Certifying the spin gap of a C₁₂H₁₂ cation with one hexagon in the Hubbard model

The neutral parent is C₁₂H₁₂, with the SMILES [CH2]C(=CC=C)c1ccc([CH2])cc1. Its 12 carbons, numbered in that order, have one π orbital each, and the 12 bonds are 1–2–3–4–5, 6–7–8–9–10, 11–12, 2–6, 6–12 and 9–11. The Hamiltonian is H = −t Σ hᵢⱼ + U Σ nᵢ↑nᵢ↓, where hᵢⱼ = Σσ (c†ᵢσ cⱼσ + h.c.) hops along a bond. Here t = 1 and U = 4, so energies are in units of t.

For 11 π electrons in this finite lattice model, E(S) is the lowest energy with total spin S. Which spin lies lowest, and by how much?

Bounds are rounded outwards (lower ones down, upper ones up). Gaps and ratios come from the rounded numbers.

The Hückel levels are ±2.256, ±1.832, ±1.345, ±1, ±0.862 and 0 (twice), so 11 free electrons leave an open shell, with one in the two orbitals at 0. That level is spanned by |1⟩ − |3⟩ + |5⟩ and |1⟩ − |6⟩ + |8⟩ − 2|10⟩ + |11⟩. The table has the first four of the six possible spins.

S | multiplets | free electrons | E(S) ≤ (Lanczos vector)
1/2 | 339,768 | −14.59 | −7.969
3/2 | 283,140 | −13.73 | −7.629
5/2 | 94,380 | −11.87 | −6.699
7/2 | 13,728 | −9.52 | −5.604

The trial states suggest Δ = E(3/2) − E(1/2) ≈ 0.340, but a positive lower bound on Δ needs a lower bound on E(3/2) above −7.969. We minimize ⟨H⟩ over moments for which ⟨A†B⟩ is a positive semidefinite matrix, and verify the dual solution in interval arithmetic. The sector enters as ⟨A†Z⟩ = 0 for Z = Σnᵢ − 11 and the total Sᶻ − S and S⁺, which annihilate a multiplet's top state. Moments are averaged over the symmetry (7↔12, 8↔11). Rung 0 draws A and B from 1, cᵢσ, nᵢ, nᵢ↑nᵢ↓, cᵢ↑cᵢ↓ and the spins Sᵢ, and each later rung adds a family, all together with adjoints, spin-rotated images and i ↔ j.

rung | added | moments | seconds | E(1/2) ≥ | E(3/2) ≥ | Δ ≥ | Δ ≤
0 | – | 648 and 648 | 1.2 | −14.592 | −13.730 | −5.761 | 6.963
1 | nᵢ↓cᵢ↑ on the 12 atoms | 932 and 932 | 1.4 | −9.287 | −8.892 | −0.923 | 1.658
2 | Sᶻᵢcⱼ↑ + S⁻ᵢcⱼ↓ on the 12 bonds | 1897 and 1897 | 7.6 | −8.634 | −8.258 | −0.289 | 1.005
3 | Sᶻᵢcₖ↑ + S⁻ᵢcₖ↓ on the 15 pairs i, k two bonds apart | 3827 and 3827 | 47 | −8.447 | −8.146 | −0.177 | 0.818

No rung proves Δ > 0: the last leaves 0.517 between the bounds on E(3/2), which is 1.5 times the expected gap. The differences of each rung's two lower bounds, 0.395, 0.376 and 0.301 from rung 1 on, are only estimates. At rung 2, a rotation-invariant mixture with only ⟨S²⟩ ≥ 15/4 has 964 moments and gives E(3/2) ≥ −8.696, a loss of 0.438. Keeping Sᶻ = 3/2 but dropping the condition on S⁺ gives −8.258, with no loss at these digits.

Some uncertified moments at rung 3, beside the symmetry-averaged trial states', are:

moment | S = 1/2, optimum | S = 1/2, trial | S = 3/2, optimum | S = 3/2, trial
⟨Sᶻ₁⟩ | 0.146 | 0.253 | 0.319 | 0.387
⟨Sᶻ₂⟩ | −0.019 | −0.070 | 0.006 | −0.016
⟨Sᶻ₃⟩ | 0.081 | 0.222 | 0.177 | 0.224
⟨Sᶻ₄⟩ | −0.025 | −0.097 | −0.022 | −0.080
⟨Sᶻ₅⟩ | 0.118 | 0.222 | 0.252 | 0.289
⟨Sᶻ₆⟩ | 0.016 | 0.015 | 0.068 | 0.111
⟨Sᶻ₇⟩ | 0.003 | 0.002 | 0.076 | 0.036
⟨Sᶻ₈⟩ | 0.030 | −0.010 | 0.097 | 0.053
⟨h₁₂⟩ | 1.030 | 1.014 | 0.885 | 0.804
⟨h₂₃⟩ | 0.935 | 0.858 | 0.912 | 0.839
⟨h₂₆⟩ | 0.773 | 0.808 | 0.842 | 0.975
⟨h₃₄⟩ | 1.015 | 0.920 | 1.024 | 1.012
⟨h₄₅⟩ | 1.138 | 1.158 | 1.048 | 1.062
⟨h₆₇⟩ | 0.942 | 0.905 | 0.912 | 0.823
⟨h₇₈⟩ | 1.155 | 1.251 | 1.044 | 1.162
⟨h₈₉⟩ | 0.862 | 0.763 | 0.937 | 0.935
electrons per orbital at −1.000 | 1.688 | 1.766 | 1.560 | 1.748
electrons per orbital at −0.862 | 1.593 | 1.585 | 1.312 | 0.992
electrons per orbital at 0.000 | 0.762 | 0.670 | 0.936 | 0.979
electrons per orbital at 0.862 | 0.202 | 0.242 | 0.271 | 0.207
electrons per orbital at 1.000 | 0.190 | 0.195 | 0.196 | 0.221

For other values of U the first rungs give these lower bounds on Δ.

U | E(1/2) ≤ | E(3/2) ≤ | difference | rung 1 | rung 2
1 | −12.320 | −11.686 | 0.634 | 0.413 | 0.537
2 | −10.491 | −10.006 | 0.485 | −0.128 | 0.206
8 | −5.554 | −5.344 | 0.210 | −1.575 | −0.690
16 | −3.967 | −3.854 | 0.113 | −1.831 | −0.820